Is there a complete gap above band 2 of a rectangular lattice with plane group p2mg?

An atom in the infinite continuum has H = −∇² + V with

V = −4 sin x sin y + 1.5 cos 3y.

The coordinates are the phases bᵢ·r of the cell's reciprocal basis, so ∇² = ∂x² + 0.5∂y², with energies in units of ħ²b₁²/2m. Reciprocal vectors G = (h, j) have integer entries, and |G|² = h² + 0.5j². Bound Δ = min E₃(k) − max E₂(k), over the whole Brillouin zone of the primitive cell.

Bounds are rounded outwards (lower ones down, upper ones up), and squared distances are rounded up. Percentages and bounds on Δ come from the printed numbers, unless marked “before rounding” or “by slope”.

Term by term V ≥ −(4×1 + 1.5×1) = −5.5, and subdividing the cell proves V ≥ v = −5.09.

Symmetry and time reversal leave 1/4 of the zone, a quadrilateral with corners Γ = (0, 0), Y = (0, 1/2), X = (1/2, 0) and S = (1/2, 1/2), where |k|² ≤ 3/8. Plane waves up to a cutoff give upper bounds. On the rest H(k) ≥ d(G) = (|G| − |k|max)² − 5.09. If every d exceeds −0.1, subtracting Σ V|G⟩⟨G|V/(d + 0.1) over them (Schur) gives a lower matrix, whose levels below −0.1 are lower bounds at every k. Where a coarse search puts the edges, the two matrices give:

G² up to | waves | least d | E₂ at Γ | E₃ at Γ
2 | 11 | (√3 − 0.612)² − 5.09 ≈ −3.8 | ≤ −1.38, no lower bound | ≤ 0.18, no lower bound
5.5 | 27 | (√6 − 0.612)² − 5.09 ≈ −1.7 | ≤ −1.98, no lower bound | ≤ −0.35, no lower bound
11 | 51 | (√12 − 0.612)² − 5.09 ≈ 3.0 | [−2.143, −2.079] | [−0.444, −0.401]
22 | 101 | (√24 − 0.612)² − 5.09 ≈ 13.3 | [−2.09650, −2.09613] | [−0.41456, −0.41434]
40.5 | 183 | (√41 − 0.612)² − 5.09 ≈ 28.4 | [−2.09634, −2.09632] | [−0.41447, −0.41446]

With 183 waves, the symmetry points and corners show that Δ ≤ −0.41 + 2.1 = 1.69:

k | levels for V = 0 | lower bands, roughly | E₂ | E₃
Γ | 0, 1/2 (×2) | −2.1 | [−2.10, −2.09] | [−0.42, −0.41]
Y | 1/8 (×2), 9/8 (×6) | −2.1 | [−2.11, −2.10] | [−0.40, −0.39]
X | 1/4 (×2), 3/4 (×4) | −2.1 | [−2.11, −2.10] | [−0.24, −0.23]
S | 3/8 (×4) | −2.1 | [−2.11, −2.10] | [−0.25, −0.24]

In between, use that H(k) − |k|² is affine in k. Cut the domain into six cells and freeze the two lowest states of each centre. Their top Ritz value is at least E₂ and convex in k, so the corners prove E₂ ≤ −2.05:

corners | top Ritz value there
Γ, Y, (1/4, 1/4) | −2.05, −2.06, −2.07
Γ, (1/4, 0), (1/4, 1/4) | −2.06, −2.08, −2.07
(1/4, 0), X, (1/4, 1/4) | −2.08, −2.07, −2.07
(1/4, 1/4), Y, (1/4, 1/2) | −2.07, −2.06, −2.09
(1/4, 1/4), (1/4, 1/2), S | −2.08, −2.09, −2.07
(1/4, 1/4), X, S | −2.07, −2.06, −2.06

For E₃, cut the domain afresh, and in each cell add to the lower matrix a large multiple of the projector on the centre's two lowest states. That has rank two, so the least eigenvalue μ is still at most E₃. For any point c, μ − |k − c|² is concave in k, so its least value at the corners bounds the whole cell. With rounded entries this gives E₃ ≥ −0.43:

corners | μ there | c | squared distance to c | least difference
Γ, (0, 1/4), (1/8, 1/8) | −0.42, −0.42, −0.41 | (0, 0.12) | 0.01, 0.01, 0.02 | −0.43
Γ, X, (1/4, 1/4) | −0.42, −0.25, −0.38 | (0.08, 0.06) | 0.01, 0.18, 0.05 | −0.43
(0, 1/4), Y, (1/4, 1/4) | −0.41, −0.41, −0.37 | (0.05, 0.38) | 0.02, 0.01, 0.05 | −0.43
(1/8, 1/8), (0, 1/4), (1/4, 1/4) | −0.41, −0.41, −0.37 | (0.06, 0.19) | 0.01, 0.01, 0.04 | −0.42
(1/4, 1/4), Y, S | −0.38, −0.40, −0.27 | (0.12, 0.45) | 0.04, 0.02, 0.15 | −0.42
(1/4, 1/4), X, S | −0.37, −0.26, −0.28 | (0.26, 0.26) | 0.01, 0.10, 0.09 | −0.38

Conversely, E₂ ≥ −2.096331 at Γ and E₃ ≤ −0.414466 there too, so Δ ≤ 1.681865. The slack is the distance to that, as a share of its size. Now bisect the worst cell repeatedly, each half keeping its parent's bound if that is better. Here the corner values and distances aren't rounded. For comparison, the last column uses only that √(E + 5.09) has slope at most 1 in k, with at least as many cells.

cells | max E₂ ≤ | min E₃ ≥ | Δ ≥ | slack | time | Δ ≥, by slope
2 + 2 | −1.96 | −0.48 | 1.48 | 12% | 31 ms | −1.04
6 + 6 | −2.055 | −0.424 | 1.631 | 3.0% | 0.1 s | 0.17
24 + 24 | −2.0869 | −0.4145 | 1.6724 | 0.56% | 0.5 s | 0.92
100 + 24 | −2.09592 | −0.41450 | 1.68142 | 0.026% | 0.9 s | 1.32
400 + 24 | −2.096329 | −0.414494 | 1.681835 | 0.0018% | 2.6 s | 1.51

So 1.681835 ≤ Δ ≤ 1.681865, and the gap is complete. Before rounding, the cutoff's uncertainty in the two levels behind the upper bound makes up 6.3% of this interval. Discarding the cells whose bounds rule them out puts the maximum within 0.017 of Γ and the minimum within 0.032 of Γ, up to symmetry.

The same proof at other depths gives:

V scaled by | max E₂ | min E₃ | Δ
0.25 | [0.12, 0.13] | [0.42, 0.43] | [0.29, 0.31]
0.5 | [−0.53, −0.52] | [0.20, 0.21] | [0.72, 0.74]
0.75 | [−1.28, −1.27] | [−0.09, −0.08] | [1.18, 1.20]
1 | [−2.096331, −2.096329] | [−0.414494, −0.414466] | [1.681835, 1.681865]